Frustrating spins 5/2 on a tetrahedron with a dangling site

All 5 sites have spin s = 5/2. H = Σ J Sᵢ·Sⱼ over 7 bonds:
J = 4 on 4–5
J = 1 on 1–3, 1–4, 2–3, 2–4
J = x on 1–2, 3–4
As x rises from 0, bound the first point x* at which the ground state's total spin changes.

Bounds are rounded outwards (lower ones down, upper ones up), and the intercepts and slopes of the states' lines are rounded up. Percentages come from the printed bounds.

Write H = A + xB. For x ≤ 0, Lieb–Mattis applies to the sublattices {1,2,5} and {3,4}, of spins 3×5/2 = 15/2 and 2×5/2 = 5, so S = 5/2. Let E be the lowest energy with S = 5/2, and F that of the other 12 sectors. Certified diagonalization (<0.1 s) gives, at x = 0:
S | multiplets | energy ≥ | slope ⟨B⟩ ≤
1/2 | 45 | −49.673 | 2.507
3/2 | 84 | −54.352 | 6.649
5/2 | 111 | −59.077 | 11.761
7/2 | 120 | −55.901 | 10.883
9/2 | 115 | −51.747 | 9.788
11/2 | 100 | −46.567 | 8.452
The 7 sectors left out have energy ≥ −40.293.

Split B into solvable pieces:
  S₁·S₂ ≥ −(5/2)×(5/2 + 1) = −8.75
  S₃·S₄ ≥ −(5/2)×(5/2 + 1) = −8.75
So B ≥ −8.75 − 8.75 = −17.5. By Weyl, F ≥ −55.901 − 17.5x while E's state at x = 0 gives E ≤ −59.076 + 11.761x, so x* ≥ 3.175/29.261 ≥ 0.108.

E and F are concave, so they lie above their chords and below their states' lines ⟨A⟩ + x⟨B⟩. The spin holds while one of E's lines is under F's chords, and has changed once one of F's lines is under E's chords. A coarse scan first finds the spin changed at x = 1, so start there.
x = 1: E ≥ −47.787 with line −33.088 − 14.698x, and F ≥ −48.385 (S = 3/2) with line −35.816 − 12.568x.
  −59.076 + 11.761x minus F's chord is −3.175 at 0 and 1.07 at 1, so x* ≥ 1×3.175/4.245 ≥ 0.74.
  −35.816 − 12.568x minus E's chord is 23.261 at 0 and −0.597 at 1, so x* ≤ 1×23.261/23.858 ≤ 0.98.
x = 0.9: E ≥ −48.849 with line −58.513 + 10.74x, and F ≥ −48.876 (S = 3/2) with line −53.472 + 5.108x.
  −58.513 + 10.74x minus F's chord is −2.612 at 0 and 0.029 at 0.9, so x* ≥ 0.9×2.612/2.641 ≥ 0.8901.
  −53.472 + 5.108x minus E's chord is 5.605 at 0 and −0.0258 at 0.9, so x* ≤ 0.9×5.605/5.6308 ≤ 0.8959.
x = 0.893: E ≥ −48.9238 with line −58.5274 + 10.7544x, and F ≥ −48.9116 (S = 3/2) with line −53.4958 + 5.1336x.
  [0, 0.893] is safe: at worst, at 0.893, −48.923 < −48.912.
  −58.5274 + 10.7544x minus F's chord is −0.0121208 at 0.893 and 0.02756 at 0.9, so x* ≥ 0.893 + 0.007×0.0121208/0.0396808 ≥ 0.8951.
  −53.4958 + 5.1336x minus E's chord is 0.0123048 at 0.893 and −0.02656 at 0.9, so x* ≤ 0.893 + 0.007×0.0123048/0.0388648 ≤ 0.8953.

So 0.8951 ≤ x* ≤ 0.8953. The width is 0.022% of the lower end, and Weyl's bound reached 12% of that end. To first order in x, S = 3/2 would cross at (−54.352 + 59.077)/(11.761 − 6.649) ≈ 0.924. Classical spins start to cant near 1.00. Further diagonalization finds a ground state with S = 3/2 at x = 0.898 and 1; S = 5/2 at x = 1.5, 2, 3, 5 and 10.